Bounds on the magnetization curve of the spin-1/2 Heisenberg antiferromagnet on the square-octagon lattice, J = (1, 1/3)

Spins 1/2 sit on the infinite square-octagon lattice (4.8²). Its 2D cell has four sites (A1 to A4), and A4(0,−1) is A4 shifted by (0,−1) cells. Each cell's six bonds form two symmetry classes:
class 1, J₁ = 1: A1–A2, A1–A3, A2–A4, A3–A4 (making squares)
class 2, J₂ = 1/3: A1–A4(0,−1), A2–A3(1,0) (making dimers)
H = Σ J Sᵢ·Sⱼ − h Σ Sᶻᵢ counts each bond once, with ħ = 1. Bound the ground-state energy per site e at every h ≥ 0, and the field h* at which all spins become polarized.

Decimal bounds and ranges are rounded outwards (lower ends down, upper ends up). Gaps come from the rounded bounds.

Let c₁, c₂ be the mean of ⟨S·S⟩ over each class, and m that of ⟨Sᶻ⟩. Then e = c₁ + (1/6)c₂ − hm. A piece with total spin T has Tᶻ ≤ T, so any rising line under its levels, plotted against T, is an operator inequality in Tᶻ. Averaged over the piece's symmetry copies, it holds for these means in any state. S₁, S₂, … are a piece's spins as listed, and a sum of spins shares its letter with its quantum number.

The bond A1–A2 has levels −3/4, 1/4 at T = 0, 1, so c₁ ≥ max[−3/4, 2m − 3/4].
The bond A1–A4(0,−1) likewise gives c₂ ≥ max[−3/4, 2m − 3/4].
(a) On the square {A1, A4, A2, A3} (opposite corners first), K = S₁+S₂, L = S₃+S₄ and T = K+L give K·L = (1/2)T(T+1) − (1/2)L(L+1) − (1/2)K(K+1). Its lowest level for each T is −2, −1, 1 at T = 0, 1, 2, and Tᶻ averages to 4m. So
  4c₁ ≥ max[−2, 4m − 2, 8m − 3].
(b) On the three-arm star {A1, A2, A3, A4(0,−1)}, K = S₂+S₃+S₄ and T = S₁+K give S₁·K = (1/2)T(T+1) − (1/2)K(K+1) − 3/8. Its lowest level for each T is −3/4, −5/4, 3/4 at T = 0, 1, 2, and Tᶻ averages to 4m. So
  2c₁ + c₂ ≥ max[−5/4, 8m − 13/4].

Minimizing e under these, with c₁ ≤ 1/4, c₂ ≤ 1/4 and |m| ≤ 1/2, gives a broken line:
h | optimal c₁, c₂ | optimal m | e ≥
0 to 2/3 | −1/2, −1/4 | 0 | −13/24
2/3 to 4/3 | −3/8, −1/2 | 1/8 | −11/24 − (1/8)h
4/3 to 7/3 | −1/4, −1/4 | 1/4 | −7/24 − (1/4)h
above 7/3 | 1/4, 1/4 | 1/2 | 7/24 − (1/2)h
As e is concave in h, and its slope is at least −1/2, only the corners need proof, each by a positive combination of the inequalities:
  h = 0: e = (2/3)c₁ + (1/6)(2c₁ + c₂) ≥ −1/3 − 5/24 = −13/24
  h = 2/3: e = (2/3)(c₁ − m) + (1/6)(2c₁ + c₂) ≥ −1/3 − 5/24 = −13/24
  h = 4/3: e = (1/6)(c₂ − 2m) + (c₁ − m) ≥ −1/8 − 1/2 = −5/8
  h = 7/3: e = (c₁ − 2m) + (1/6)(c₂ − 2m) ≥ −3/4 − 1/8 = −7/8

Trial states give upper bounds. In the cone state the spins have azimuth 0° at A1, 180° at A2, 180° at A3, 0° at A4, advancing by 180° and 180° per cell along the axes, and one polar angle θ. So e ≤ −(7/24) sin²θ + (7/24) cos²θ − (1/2)h cos θ, which is least at cos θ = (3/7)h, up to 1.
State 1 has each class-1 square at its lowest level with T = Tᶻ = 0: c₁ = −1/2, c₂ = 0 and m = 0, so e ≤ −1/2.
State 2 has each class-1 square at its lowest level with T = Tᶻ = 1, shared equally by its sites: c₁ = −1/4, c₂ = 1/16 and m = 1/4, so e ≤ −23/96 − (1/4)h.
State 3 has all spins up: c₁ = 1/4, c₂ = 1/4 and m = 1/2, so e ≤ 7/24 − (1/2)h.

The pieces are added one at a time below. Gaps are relative to 0.500, the size of the trial energy at h = 0. The last column is what the inequalities allow once e is at most the trial energy, before that is rounded.
h | e ≥ from bonds | with (a) | with (b) | e ≤ | gap | m over its saturated value
0 | −0.875 | −0.625 | −0.542 | −0.500 (state 1) | 8.4% | ≤ 0.13
0.5 | −0.875 | −0.625 | −0.542 | −0.500 (state 1) | 8.4% | ≤ 0.30
1 | −0.875 | −0.625 | −0.584 | −0.500 (state 1) | 17% | ≤ 0.57
1.5 | −0.875 | −0.667 | −0.667 | −0.614 (state 2) | 11% | 0.17 to 0.63
2 | −0.875 | −0.792 | −0.792 | −0.739 (state 2) | 11% | 0.34 to 0.82

Above h = 7/3 the lower bound equals the polarized state's energy, so h* ≤ 7/3 < 2.334. The cone is lower than that state up to h = 7/3. So h* = 7/3 exactly.